Bounds on the lowest ²E′ and ⁴A₂′ levels of LiH₃³⁺ (centred triangle, R = 0.8 bohr)

Three electrons move in the continuum around fixed nuclei: H(1), H(2) and H(3) form an equilateral triangle, at a distance R from Li at its centre, where R = 0.8. In atomic units Ĥ = h₁ + h₂ + h₃ + 1/r₁₂ + 1/r₁₃ + 1/r₂₃, with h = −∇²/2 − 3/r_Li − 1/r_H(1) − 1/r_H(2) − 1/r_H(3). Energies omit the nuclear repulsion, 3·3/0.8 + 3·1/1.386 ≈ 13.415. The point group is D3h, with Li at (0, 0, 0), H(1) at (0.80, 0, 0), H(2) at (−0.40, 0.69, 0) and H(3) at (−0.40, −0.69, 0). In each of the sectors ²E′ (transforming like x) and ⁴A₂′ (transforming like y(3x² − y²)), the levels are E₀ ≤ E₁ ≤ …, with each multiplet counted once. Enclose E₀.

Bounds are rounded outwards (lower ones and ρ down, upper ones up). Percentage gaps come from the printed numbers.

The simplest bound unites the centres. With the hydrogen-like g_A = −∇²/2 − 6/r_A, h = (1/2)g_Li + (1/6)g_H(1) + (1/6)g_H(2) + (1/6)g_H(3), so dropping the repulsion and filling each g's shells gives at least −40.5 for doublets (1s² 2s) and −27 for quartets (1s 2s 2p). The states of h below −0.88 are counted by the eigenvalues above 1 of its Birman–Schwinger kernel. Expanding that in 2024 Sturmians, with a bound on the rest, shows that eigenvalue number 31 is at most 0.92, so there are only 30: 7×a₁′ + 6×e′ + 4×a₂″ + 3×e″ + a₂′. Gaussian orbitals |i⟩ approximate those, and 3×e′ + 2×a₂″ + 3×a₁′ + e″ more allow for correlation. Bounds on their residuals prove h ≥ Σ eᵢ|i⟩⟨i| − 0.88(1 − P), where P projects on all 43. These are the main ones used below, with their radius about the centre of charge, their mean inverse distance from each kind of centre (which shows where they sit) and their e:

orbital | √⟨r²⟩ | ⟨1/r_Li⟩ | ⟨1/r_H(1)⟩ | e
1a₁′ | 0.543 | 3.09 | 1.25 | −8.194
1e′ | 1.10 | 1.16 | 1.13 | −3.995
1a₂″ | 1.21 | 1.09 | 0.84 | −3.405
2a₁′ | 1.47 | 1.23 | 0.83 | −3.236
2e′ | 1.8 | 0.67 | 0.70 | −2.078
1e″ | 2.0 | 0.61 | 0.59 | −1.903
3e′ | 2.5 | 0.57 | 0.53 | −1.806
1a₂′ | 3.1 | 0.39 | 0.39 | −1.151
4e′ | 3.7 | 0.37 | 0.38 | −1.150

Without repulsion a configuration has its bare energy, the sum of its e. Bazley's projection restores part of the repulsion: by Cauchy–Schwarz, 1/r₁₂ is at least the operator that is (Q r₁₂ Q)⁻¹ on a set Q of orbital pairs and 0 elsewhere. One use of it is to split Ĥ into pairs, as half the sum of hᵢ + hⱼ + 2/rᵢⱼ. Each term is then above −10.417 (³E′) as a triplet and −13.116 (¹A₁′) as a singlet. That gives (3/4)(−10.417 − 13.116) ≥ −17.650 for doublets, which have on average 3/2 pairs of each kind, and (3/2)(−10.417) ≥ −15.626 for quartets, whose three pairs are all triplets. With the three projected repulsions kept together, a state with an electron outside P is only known to lie above the other two electrons' bound plus that electron's −0.88. That is a ceiling on the bounds, at −14.670 − 0.88 = −15.550 for doublets and −11.271 − 0.88 = −12.151 for quartets. With all pairs in Q, the sectors with the lowest bounds are:

sector | lowest configuration | bare | configurations | E₀ ≥
²E′ | (1a₁′)² 1e′ | −8.194 − 8.194 − 3.995 = −20.383 | 4601 | −16.829
²A₁′ | (1a₁′)² 2a₁′ | −8.194 − 8.194 − 3.236 = −19.624 | 2583 | −16.402
²A₂″ | (1a₁′)² 1a₂″ | −8.194 − 8.194 − 3.405 = −19.793 | 2394 | −16.388
²E″ | (1a₁′)² 1e″ | −8.194 − 8.194 − 1.903 = −18.291 | 4226 | ceiling
²A₂′ | (1a₁′)² 1a₂′ | −8.194 − 8.194 − 1.151 = −17.539 | 2019 | ceiling
⁴A₂′ | 1a₁′ (1e′)² | −8.194 − 3.995 − 3.995 = −16.184 | 1006 | −13.664
⁴E′ | 1a₁′ 1e′ 2a₁′ | −8.194 − 3.995 − 3.236 = −15.425 | 2094 | −13.201
⁴E″ | 1a₁′ 1e′ 1a₂″ | −8.194 − 3.995 − 3.405 = −15.594 | 2014 | −13.158
⁴A₂″ | 1a₁′ 1a₂″ 2a₁′ | −8.194 − 3.405 − 3.236 = −14.835 | 1086 | −12.687
⁴A₁′ | 1a₁′ 1e′ 2e′ | −8.194 − 3.995 − 2.078 = −14.267 | 1099 | −12.322

The next bare energies in ²E′ are (1a₁′)² 2e′ at −18.466, (1a₁′)² 3e′ at −18.194 and (1a₁′)² 4e′ at −17.538. The next bare energies in ⁴A₂′ are 1a₁′ 1e′ 2e′ at −14.267, 1a₁′ 1e′ 3e′ at −13.995 and 1a₁′ 1e′ 4e′ at −13.339. With Q limited to pairs of the lowest orbitals (51 s in all), the ceiling and the first two levels' bounds are:

orbitals | ²E′ ceiling | E₀ ≥ | E₁ ≥ | ⁴A₂′ ceiling | E₀ ≥ | E₁ ≥
3 | −15.802 | −17.204 | −17.001 | −12.480 | −13.865 | −13.445
4 | −15.796 | −17.198 | −16.995 | −12.311 | −13.865 | −13.445
5 | −15.734 | −17.126 | −16.933 | −12.230 | −13.837 | −13.429
8 | −15.733 | −17.114 | −16.660 | −12.226 | −13.821 | −13.153
13 | −15.725 | −17.080 | −15.996 | −12.206 | −13.782 | −12.477
18 | −15.711 | −17.064 | −15.943 | −12.204 | −13.774 | −12.436
30 | −15.702 | −17.047 | −15.801 | −12.197 | −13.762 | −12.363
36 | −15.676 | −17.003 | −15.768 | −12.189 | −13.733 | −12.345
43 | −15.550 | −16.829 | −15.635 | −12.151 | −13.664 | −12.304

For a normalized ψ of K symmetrized correlated Gaussians, λ = ⟨Ĥ⟩ is an upper bound and r = (Ĥ − λ)ψ is the residual. If λ < ρ ≤ E₁, then (Ĥ − E₀)(Ĥ − ρ) ≥ 0, which gives Temple's E₀ ≥ λ − ‖r‖²/(ρ − λ). Even with half its kinetic energy, h is certified to stay above −13.2. So with T the electrons' kinetic energy and any s > 0, Ĥ + c ≥ (T + s)/2 for c = 39.6 + s/2. Dividing the product by Ĥ + c discounts the residual's short wavelengths, and gives the weighted bound E₀ ≥ λ − μ(ρ + c)/(ρ − λ) for a certified μ ≥ 2⟨r|(T + s)⁻¹|r⟩. Both norms are rounded up far enough to cover the rounding of λ.

²E′ has ρ = −15.635, s = 10 and c = 44.6:

K | λ | ‖r‖² | μ | Temple's bound | weighted bound | seconds
1 | −15.792 | 44.8 | 1.27 | −301.2 | −250.095 | 0.3
2 | −16.360 | 39.1 | 0.468 | −70.3 | −35.058 | 0.5
4 | −16.529 | 27.2 | 0.232 | −47.0 | −24.046 | 1.1
8 | −16.625 | 20.8 | 0.119 | −37.7 | −20.107 | 2.6
16 | −16.669 | 13.7 | 0.0492 | −30.0 | −18.048 | 7.0
32 | −16.691 | 7.58 | 0.0129 | −23.87 | −17.045 | 25
64 | −16.6963 | 4.06 | 0.00364 | −20.53 | −16.7957 | 91

In the last row ρ − λ = 1.0613, so the weighted bound subtracts 0.00364·28.965/1.0613 ≤ 0.0994.

⁴A₂′ has ρ = −12.304, s = 10 and c = 44.6:

K | λ | ‖r‖² | μ | Temple's bound | weighted bound | seconds
1 | −12.929 | 24.6 | 0.869 | −52.3 | −57.834 | 0.3
2 | −13.361 | 24.0 | 0.368 | −36.1 | −24.606 | 0.5
4 | −13.541 | 16.8 | 0.135 | −27.2 | −17.066 | 1.1
8 | −13.598 | 11.7 | 0.0564 | −22.64 | −15.006 | 2.9
16 | −13.622 | 9.02 | 0.0205 | −20.47 | −14.125 | 8.4
32 | −13.631 | 3.59 | 0.00486 | −16.34 | −13.750 | 28
64 | −13.6332 | 1.81 | 0.00104 | −15.00 | −13.6585 | 100

In the last row ρ − λ = 1.3292, so the weighted bound subtracts 0.00104·32.296/1.3292 ≤ 0.0253.

Here are the lower bounds together. In brackets is each one's gap to the best upper bound, relative to the ionization energy (the ion's ground energy, from a separate trial function, less this level's upper bound: −14.566 + 16.696 = 2.130 for ²E′) and the mean electron repulsion (2.386 for ⁴A₂′).

method | ²E′ | ⁴A₂′
united centres | −40.5 (1118%) | −27 (560%)
bare | −20.383 (173%) | −16.184 (107%)
pairs | −17.650 (45%) | −15.626 (84%)
Bazley, 43 orbitals | −16.829 (6.2%) | −13.664 (1.3%)
Temple | −20.53 (180%) | −15.00 (57%)
weighted | −16.7957 (4.7%) | −13.6585 (1.1%)
E₀ ∈ | [−16.7957, −16.6963] | [−13.6585, −13.6332]

⁴A₂′ − ²E′ is in [3.0378, 3.1625], and the first row whose bound on ⁴A₂′ proves that order is "bare". Adding at least 13.415 for the centres puts ²E′ above −3.381, at least 4.341 above separated ground-state Li⁺ + H + H⁺ + H⁺ (at most −(3 − 5/16)² − 1/2 ≤ −7.722, by a screened 1s² trial function). Adding at least 13.415 for the centres puts ⁴A₂′ above −0.244, at least 5.256 above separated ground-state Li²⁺ + H + H + H⁺ (−9/2 − 1/2 − 1/2 = −5.5). The lowest doublet is ²E′, as the same methods give ²A₁′ ≥ −16.402, ²A₂″ ≥ −16.388 and at least −15.550 in every other sector. The lowest quartet is ⁴A₂′, as the same methods give ⁴E′ ≥ −13.201, ⁴E″ ≥ −13.158, ⁴A₂″ ≥ −12.687 and at least −12.322 in every other sector. The last trial functions have these means, which are not bounds (Σ runs over the electrons or their pairs, and equivalent centres are averaged):

state | kinetic energy | r₁₂ | Σ1/rᵢⱼ | Σ1/r_Li | Σ1/r_H(1)
²E′ | 9.864 | 1.22 | 3.354 | 6.527 | 3.445
⁴A₂′ | 8.946 | 1.49 | 2.386 | 5.005 | 3.317